Necessary and sufficient conditions for the tail 1/r⁴ with interior r² to bind

In the continuum in three dimensions, H = −∇² − g v(r) (ħ = 1, mass ½), with v(r) = r² for r < 1 and v(r) = 1/r⁴ beyond. For angular momenta ℓ = 0, 1, 2, 3, 5, 6 and 15, bound the coupling at which the first bound state appears.

Bounds and their coefficients are rounded outwards (lower bounds down, sufficient couplings up). The table of lower bounds and the errors come from the printed numbers.

With t = ln r and λ = ℓ + ½, a sector binds exactly when some w(t), which stands for √r times the radial function, has ∫(w′² + λ²w²) dt < g∫q w² dt, where q = r²v. Hölder's inequality and the sharp Sobolev inequality on the line then require g^p I(p) ≥ C(2λ)^(2p−1), with I(p) = ∫q^p dt and C = p^p Γ(p)²/((p − 1)^(p−1) Γ(2p)) (Glaser–Martin–Grosse–Thirring). p = 1 is Bargmann's condition.

I(1) = ∫₀¹ r³ dr + ∫₁^∞ dr/r³ = 1/4 + 1/2 = 3/4 = 0.75, so g ≥ 8λ/3
I(5/4) ≈ 0.600000, so g ≥ 3.8800λ^(6/5)
I(3/2) ≈ 0.500000, so g ≥ 4.0538λ^(4/3)
I(2) = ∫₀¹ r⁷ dr + ∫₁^∞ dr/r⁵ = 1/8 + 1/4 = 3/8 = 0.375, so g ≥ 3.7712λ^(3/2)
I(3) = ∫₀¹ r¹¹ dr + ∫₁^∞ dr/r⁷ = 1/12 + 1/6 = 1/4 = 0.25, so g ≥ 3.0652λ^(5/3)
I(4) = ∫₀¹ r¹⁵ dr + ∫₁^∞ dr/r⁹ = 1/16 + 1/8 = 3/16 = 0.1875, so g ≥ 2.6075λ^(7/4)
I(6) = ∫₀¹ r²³ dr + ∫₁^∞ dr/r¹³ = 1/24 + 1/12 = 1/8 = 0.125, so g ≥ 2.1099λ^(11/6)
p → ∞ is Hardy's bound. q peaks at r = 1, and q ≤ 1 gives g ≥ λ².

The resulting lower bounds on g are:
ℓ | p = 1 | 5/4 | 3/2 | 2 | 3 | 4 | 6 | ∞
0 | 1.33 | 1.688 | 1.608 | 1.33 | 0.965 | 0.775 | 0.592 | 0.250
1 | 4.00 | 6.31 | 6.96 | 6.92 | 6.02 | 5.30 | 4.43 | 2.25
2 | 6.66 | 11.6 | 13.7 | 14.90 | 14.1 | 12.9 | 11.3 | 6.25
3 | 9.33 | 17.4 | 21.5 | 24.69 | 24.73 | 23.3 | 20.9 | 12.2
5 | 14.6 | 30.0 | 39.3 | 48.6 | 52.52 | 51.5 | 48.0 | 30.2
6 | 17.3 | 36.6 | 49.1 | 62.4 | 69.3 | 68.9 | 65.2 | 42.2
15 | 41.3 | 104 | 156 | 230 | 295 | 315.7 | 321.0 | 240

Martin's s-wave condition is g² ∫v dr ∫r²v dr ≥ 1. Here ∫v dr = 1/3 + 1/3 = 2/3 ≈ 0.666667 and ∫r²v dr = 1/5 + 1 = 6/5 = 1.2, so g ≥ 1.11.

Any trial w gives a sufficient coupling, the left side's integral over the right's. Calogero's has a kink at r = R, and the Sobolev optimizers are smooth.
ℓ = 0: √min(r/R, R/r) with R = 1.1 gives 1/0.53994, or 1.86. √sech(ln(r/1.2)) gives (3π/8)/0.675138, or 1.745.
ℓ = 1: min(r/R, R/r)^(3/2) with R = 1.1 gives 3/0.34775, or 8.63. √sech(3 ln(r/1.1)) gives (9π/8)/0.489786, or 7.216.
ℓ = 2: min(r/R, R/r)^(5/2) with R = 1.1 gives 5/0.25556, or 19.6. sech(5 ln(r/1.1)/2) gives (20/3)/0.439197, or 15.180.
ℓ = 3: min(r/R, R/r)^(7/2) with R = 1 gives 7/0.20202, or 34.7. sech(7 ln(r/1.1)/2) gives (28/3)/0.361970, or 25.79.
ℓ = 5: min(r/R, R/r)^(11/2) with R = 1 gives 11/0.14359, or 76.7. sech²(11 ln(r/1.1)/4) gives (88/5)/0.328734, or 53.54.
ℓ = 6: min(r/R, R/r)^(13/2) with R = 1 gives 13/0.12549, or 103.6. sech²(13 ln(r/1.1)/4) gives (104/5)/0.292173, or 71.20.
ℓ = 15: min(r/R, R/r)^(31/2) with R = 1 gives 31/0.058874, or 527. sech⁵(31 ln(r)/10) gives (15872/231)/0.207845, or 330.6.

A validated node count gives the true thresholds, and relative errors are measured from the middle of its interval. The table has them for the better upper bound and for the best finite p above. Its last columns share out the latter's loss, unless that is negligible, between the two inequalities, in the true state (uncertified).
ℓ | between | upper bound's error | p | its error | Hölder's share | Sobolev's
0 | 1.7046 and 1.7047 | 2.4% | 5/4 | 0.98% | 85% | 15%
1 | 7.1584 and 7.1585 | 0.80% | 3/2 | 2.8% | 79% | 21%
2 | 15.1327 and 15.1328 | 0.31% | 2 | 1.5% | 83% | 17%
3 | 25.506 and 25.507 | 1.1% | 3 | 3.0% | 73% | 27%
5 | 53.206 and 53.207 | 0.63% | 3 | 1.3% | 82% | 18%
6 | 70.455 and 70.456 | 1.1% | 3 | 1.6% | 81% | 19%
15 | 324.35 and 324.36 | 1.9% | 6 | 1.0% | 78% | 22%